H⁻ in a trap, lowest ¹Pᵉ state: a lower bound from the local energy, built term by term

Electrons 1 and 2 move around a fixed nucleus of charge 1. Their distances from it are a and b, and from each other u, and ∇ acts on the coordinates of both. A harmonic trap of frequency 0.01 pulls both towards the nucleus. E is the lowest level with orbital angular momentum 1 and even parity whose spatial wave function is symmetric in 1 and 2. In atomic units
  H = −∇²/2 + V, with V = −1/a − 1/b + 1/u + a²/20000 + b²/20000.
A large variational calculation gives E ≈ −0.097266 (computed). The task is to prove a lower bound without a basis set.

Use Hylleraas's coordinates s = a + b, t = a − b and u. Let p = ab, and let c = (a² + b² − u²)/(2ab) be the cosine of the angle at the nucleus. So V = 1/u − s/p + s²/40000 + t²/40000, and the configurations are |t| ≤ u ≤ s. The Cartesian coordinates x₁, y₁, x₂, y₂ are measured from the nucleus. The lowest state with angular momentum 0 about the z axis is unique and has no nodes beyond those that its symmetry forces, so it is χ times a function of s, t and u that is even in t, where χ = (x₁y₂ − y₁x₂)st. As ∇²χ = 0, ∇²(χf) = χΔf, where Δf = ∇²f + 2∇χ·∇f/χ. Then
  |∇s|² = 2, |∇t|² = 2, |∇u|² = 2, ∇s·∇t = 0, ∇s·∇u = s(1 − c)/u, ∇t·∇u = t(1 + c)/u, Δs = 4/s + 4s/p, Δt = 4/t − 4t/p, Δu = 12/u.

The local energy of φ = χ exp(−S) is
  W = Hφ/φ = V + ΔS/2 − |∇S|²/2.
For any state ψ of this form, integration by parts gives ⟨ψ|H − W|ψ⟩ = ∫|∇ψ − ψ∇φ/φ|²/2 ≥ 0, so E ≥ inf W (Barta's inequality). Here S must be finite inside the region. It may have cusps, but no kink across a surface, which would add a delta function to W. W is concave in the coefficients of S, so optimizing them is a convex problem with one constraint for each configuration, and only a few constraints are active. Adding a multiple of f to S changes W at the rate Δf/2 − ∇S·∇f. It can raise the best bound by at most its coefficient times the sum of these rates, weighted by the active constraints' Lagrange multipliers. Limits are for ε → 0⁺. Where W diverges, the constraint is that its leading coefficient is not negative, and the rates are those of that coefficient. The rates use the printed coefficients. Multipliers and optimized values are only computed. The multipliers add up to 1, apart from those where W diverges, and negligible ones are left out. “Proved” means that W ≥ the bound, with its denominators cleared, was verified rigorously for all configurations by Bernstein subdivision. Proved bounds are rounded down, and the gaps and their percentages come from the bounds and E as printed.

Start with S = αs + βu + γ(a² + b²), for which
  W = 2α/s + (6β + 1)/u + 10γ − β² + 2γa/s + 2γa/t + 2γb/s − 2γb/t + (2α − 1)s/p + s²/40000 + t²/40000 − (α + γa + γb)² − (γa − γb)² − βs(1 − c)(α + γa + γb)/u − βt(1 + c)(γa − γb)/u.
With γ = −0.005, β = −0.02 and α = 0.514, E ≥ −0.1143 is proved, which leaves a gap of 0.017 to the computed E.
At the optimum, the active constraints are:
  (1) s = 20, t = 0, u = 20 (in line on opposite sides of the nucleus): multiplier 0.53
  (2) s = 22.1, t = 17.9, u = 17.9 (in line on the same side of the nucleus): multiplier 0.47
  (3) s = 1/ε, t = 0, u = 1/ε (both far away, in line on opposite sides of the nucleus): ε²W → 1/40000 − γ², multiplier 95
Constraint (2) lies on u = t, where
  W = 2α/s + γ(s + t)/s + γ(s − t)/s + (6β + 1)/t + γ(s + t)/t − γ(s − t)/t + 10γ + s²/40000 + t²/40000 + 4(2α − 1)s/(s² − t²) − (α + 0.5γ(s + t) + 0.5γ(s − t))² − (β + 0.5γ(s + t) − 0.5γ(s − t))².

Each new term comes from a scan of simple ones, with constants sized from the variational wave function. Every candidate in turn is added, with all the coefficients roughly optimized, and one is picked by how much of the gap it closes, with a penalty for a long Δf. The other candidates shown are sampled afterwards, favouring those that gain, but leaving out any that beat it or nearly tie. Pairs of the candidates shown are tried too, though some may be skipped. A pair is kept only if it looks clearly better than those tried that include the term picked and have no tiny coefficient. The search also tries dropping a term that it added earlier, or changing any constant in it. These tries are reported only when they are adopted.

Round 1. About 90 candidates are tried for a term δf, including these:
  f = t²/s, Δf = 12/s − 12t²/(sp).
  f = u²/(10 + s), Δf = 28/(10 + s) − 4s(1 − c)/(10 + s)² − 4u²/(s(10 + s)²) − 4su²/(p(10 + s)²) + 4u²/(10 + s)³.
  f = su, Δf = 2s(7 − c)/u + 4u/s + 4su/p.
  f = t²/u, Δf = −4t²(3 + c)/u³ + 12/u − 8t²/(up).
  f = u²/(s + u), Δf = 4(7s³ − 5s²u − 5st² + t²u)/(s(s + u)(s² − t²)).
One more from the sample is left out, because its weighted sum of rates is unreliable.
With all the coefficients optimized again:
  f | rates at (1), (2), (3) | weighted sum | best δ | bound
  t²/s | 0.3, −0.92, 0 | −0.27 | −0.070 | −0.1082
  u²/(10 + s) | −0.52, 0.60, 0 | 0.0064 | no gain (meaning under about 1% of what is left to gain)
  su | −13.5, 18.3, 0.02 | 3.3 | 0.00061 | −0.1138
  t²/u | 0.3, −1.6, 0 | −0.59 | −0.063 | −0.1036
  u²/(s + u) | −0.294, 0.343, 0 | 0.0054 | 0.20 | −0.1133
Keep t²/u, so that S = αs + βu + γ(a² + b²) + δt²/u.
With δ = −0.06, γ = 0.0004, β = −0.065 and α = 0.388, E ≥ −0.1038 is proved, which leaves a gap of 0.0065.
At the optimum, the active constraints are:
  (1) s = 22.8, t = 11.9, u = 16.8 (75° apart as seen from the nucleus): multiplier 0.8
  (2) s = 17.9, t = 14.7, u = 17.9 (in line on opposite sides of the nucleus): multiplier 0.2
Constraint (2) lies on s = u, where
  W = −4δt²/u³ + γ(t + u)/t − γ(u − t)/t + (2α + 6β + 6δ + 1)/u + γ(t + u)/u + γ(u − t)/u + 10γ + t²/40000 + u²/40000 − 16δt²/(u(u² − t²)) + 4(2α − 1)u/(u² − t²) − (α + β + 0.5γ(t + u) + 0.5γ(u − t) − δt²/u²)² − (0.5γ(t + u) − 0.5γ(u − t) + 2δt/u)².

Round 2. About 90 candidates are tried for a term ηf, including these:
  f = ln(500 + s² + t²), Δf = 16(1750 + 3s² + 3t²)/(500 + s² + t²)².
  f = t²/(200 + t²), Δf = 12/(200 + t²) − 8t²/(p(200 + t²)) − 28t²/(200 + t²)² + 8t⁴/(p(200 + t²)²) + 16t⁴/(200 + t²)³.
  f = ln(10 + a) + ln(10 + b), Δf = 4/(a(10 + a)) + 2/(s(10 + a)) + 2/(t(10 + a)) − 1/(10 + a)² + 4/(b(10 + b)) + 2/(s(10 + b)) − 2/(t(10 + b)) − 1/(10 + b)².
  f = ln(100 + u²), Δf = 28/(100 + u²) − 8u²/(100 + u²)².
  f = u²/(s + u).
  f = t²/(5 + u)², Δf = 12/(5 + u)² − 8t²/(p(5 + u)²) − 8t²(4 + c)/(u(5 + u)³) + 12t²/(5 + u)⁴.
With all the coefficients optimized again:
  f | rates at (1), (2) | weighted sum | best η | bound
  ln(500 + s² + t²) | −0.0037, 0.0047 | −0.0020 | −1.8 | −0.1017
  t²/(200 + t²) | 0.0021, −0.030 | −0.0043 | −0.22 | −0.1030
  ln(10 + a) + ln(10 + b) | −0.0139, 0.0611 | 0.0011 | 0.48 | −0.1032
  ln(100 + u²) | 0.0061, −0.037 | −0.0025 | −0.62 | −0.1028
  u²/(s + u) | 0.113, −0.490 | −0.0076 | −0.026 | −0.1035
  t²/(5 + u)² | 0.0066, −0.022 | 0.00088 | 0.31 | −0.1034
Keep ln(500 + s² + t²), so that S = αs + βu + γ(a² + b²) + δt²/u + η ln(500 + s² + t²).
With η = −2, δ = −0.04, γ = 0.0018, β = −0.05 and α = 0.432, E ≥ −0.1019 is proved, which leaves a gap of 0.0046.
At the optimum, the active constraints are:
  (1) s = 17, t = 11, u = 15.1 (106° apart as seen from the nucleus): multiplier 0.56
  (2) s = 27.5, t = 17, u = 21.1 (71° apart as seen from the nucleus): multiplier 0.44

Round 3. About 90 candidates are tried for a term ζf, including these:
  f = t⁴/(10 + s)⁴, Δf = 40t²/(10 + s)⁴ − 16t⁴/(p(10 + s)⁴) − 16t⁴/(s(10 + s)⁵) − 16st⁴/(p(10 + s)⁵) + 40t⁴/(10 + s)⁶.
  f = ln(50 + t²), Δf = 12/(50 + t²) − 8t²/(p(50 + t²)) − 8t²/(50 + t²)².
  f = u², Δf = 28.
  f = ln(20 + u), Δf = 12/(u(20 + u)) − 2/(20 + u)².
  f = ln(20 + s), Δf = 4/(s(20 + s)) + 4s/(p(20 + s)) − 2/(20 + s)².
  f = t², Δf = 12 − 8t²/p.
One more from the sample is left out, because its weighted sum of rates is unreliable.
With all the coefficients optimized again:
  f | rates at (1), (2) | weighted sum | best ζ | bound
  t⁴/(10 + s)⁴ | 0.0012, 0.0036 | 0.0023 | 0.24 | −0.1013
  ln(50 + t²) | −0.025, −0.0033 | −0.015 | −0.044 | −0.1012
  u² | 0.32, 4.5 | 2.2 | 0.00055 | −0.1006
  ln(20 + u) | −0.0024, 0.00083 | −0.00098 | −2.5 | −0.1002
  ln(20 + s) | 0.00448, −0.00584 | −0.000061 | no gain
  t² | −1.4, 2.3 | 0.23 | no gain
Keep ln(20 + u), so that S = αs + βu + γ(a² + b²) + δt²/u + η ln(500 + s² + t²) + ζ ln(20 + u).
With ζ = −2.5, η = −2, δ = −0.039, γ = 0.0016, β = 0.014 and α = 0.435, E ≥ −0.1003 is proved, which leaves a gap of 0.0030.
At the optimum, the active constraints are:
  (1) s = 17.6, t = 10.7, u = 14.2 (84° apart as seen from the nucleus): multiplier 0.582
  (2) s = 27.5, t = 19.4, u = 24.6 (102° apart as seen from the nucleus): multiplier 0.41
  (3) s = 11, t = 0, u = 5 (54° apart as seen from the nucleus): multiplier 0.008

Round 4. About 80 candidates are tried for a term κf, including these:
  f = ln(2000 + s²), Δf = 12/(2000 + s²) + 8s²/(p(2000 + s²)) − 8s²/(2000 + s²)².
  f = t²/(50 + s + u), Δf = 12/(50 + s + u) − 8t²/(p(50 + s + u)) − 4t²/(s(50 + s + u)²) − 4t²(4 + c)/(u(50 + s + u)²) − 4st²/(p(50 + s + u)²) + 4st²(1 − c)/(u(50 + s + u)³) + 8t²/(50 + s + u)³.
  f = t²u/(10 + s)², Δf = 4t²(4 + c)/(u(10 + s)²) + 12u/(10 + s)² − 8t²u/(p(10 + s)²) + 4st²(c − 1)/(u(10 + s)³) − 8t²u/(s(10 + s)³) − 8st²u/(p(10 + s)³) + 12t²u/(10 + s)⁴.
  f = t²/(100 + s + u), Δf = 12/(100 + s + u) − 8t²/(p(100 + s + u)) − 4t²/(s(100 + s + u)²) − 4t²(4 + c)/(u(100 + s + u)²) − 4st²/(p(100 + s + u)²) + 4st²(1 − c)/(u(100 + s + u)³) + 8t²/(100 + s + u)³.
  f = t².
  f = ln(200 + s² + t²), Δf = 16(700 + 3s² + 3t²)/(200 + s² + t²)².
  f = ln(10 + a) + ln(10 + b).
With all the coefficients optimized again:
  f | rates at (1), (2), (3) | weighted sum | best κ | bound
  ln(2000 + s²) | 0.0022, −0.0026, 0.0032 | 0.00024 | 0.82 | −0.10011
  t²/(50 + s + u) | 0.0072, −0.019, 0.091 | −0.0029 | −0.027 | −0.10016
  t²u/(10 + s)² | 0.053, −0.041, 0.068 | 0.015 | 0.0038 | −0.10020
  t²/(100 + s + u) | 0.0056, −0.016, 0.052 | −0.0029 | −0.042 | −0.10013
  t² | 1.0, −3.4, 6 | −0.76 | −0.00032 | −0.10007
  ln(200 + s² + t²) | 0.00625, −0.00966, 0.0356 | −0.000038 | no gain
  ln(10 + a) + ln(10 + b) | 0.0030, −0.0076, 0.0061 | −0.0013 | −0.87 | −0.09934
Keep ln(10 + a) + ln(10 + b), so that S = αs + βu + γ(a² + b²) + δt²/u + η ln(500 + s² + t²) + ζ ln(20 + u) + κ(ln(10 + a) + ln(10 + b)).
With κ = −0.9, ζ = −2.8, η = −2.2, δ = −0.038, γ = 0.0004, β = 0.0248 and α = 0.514, E ≥ −0.0995 is proved, which leaves a gap of 0.0022.

So far, S = 0.514s + 0.0248u + 0.0004(a² + b²) − 0.038t²/u − 2.2 ln(500 + s² + t²) − 2.8 ln(20 + u) − 0.9(ln(10 + a) + ln(10 + b))
gives E ≥ −0.0995. The gap is 13% of the first one. Optimized, all the terms give −0.0993, and leaving out one that was added earlier would give:
  without t²/u: −0.1063
  without ln(500 + s² + t²): −0.1030
  without ln(20 + u): −0.1011

The search went further. Those steps are left out, as each gained little or was not proved, but they did lead to a better bound. The best one proved is E ≥ −0.09906, which leaves a gap of 0.0018, and comes from
  S = 0.4795s + 0.0216u + 0.001(a² + b²) − 0.032t²/u − 2.2 ln(500 + s² + t²) − 2.6 ln(20 + u) − 0.5(ln(10 + a) + ln(10 + b)) − 0.013st²/(s² + t²).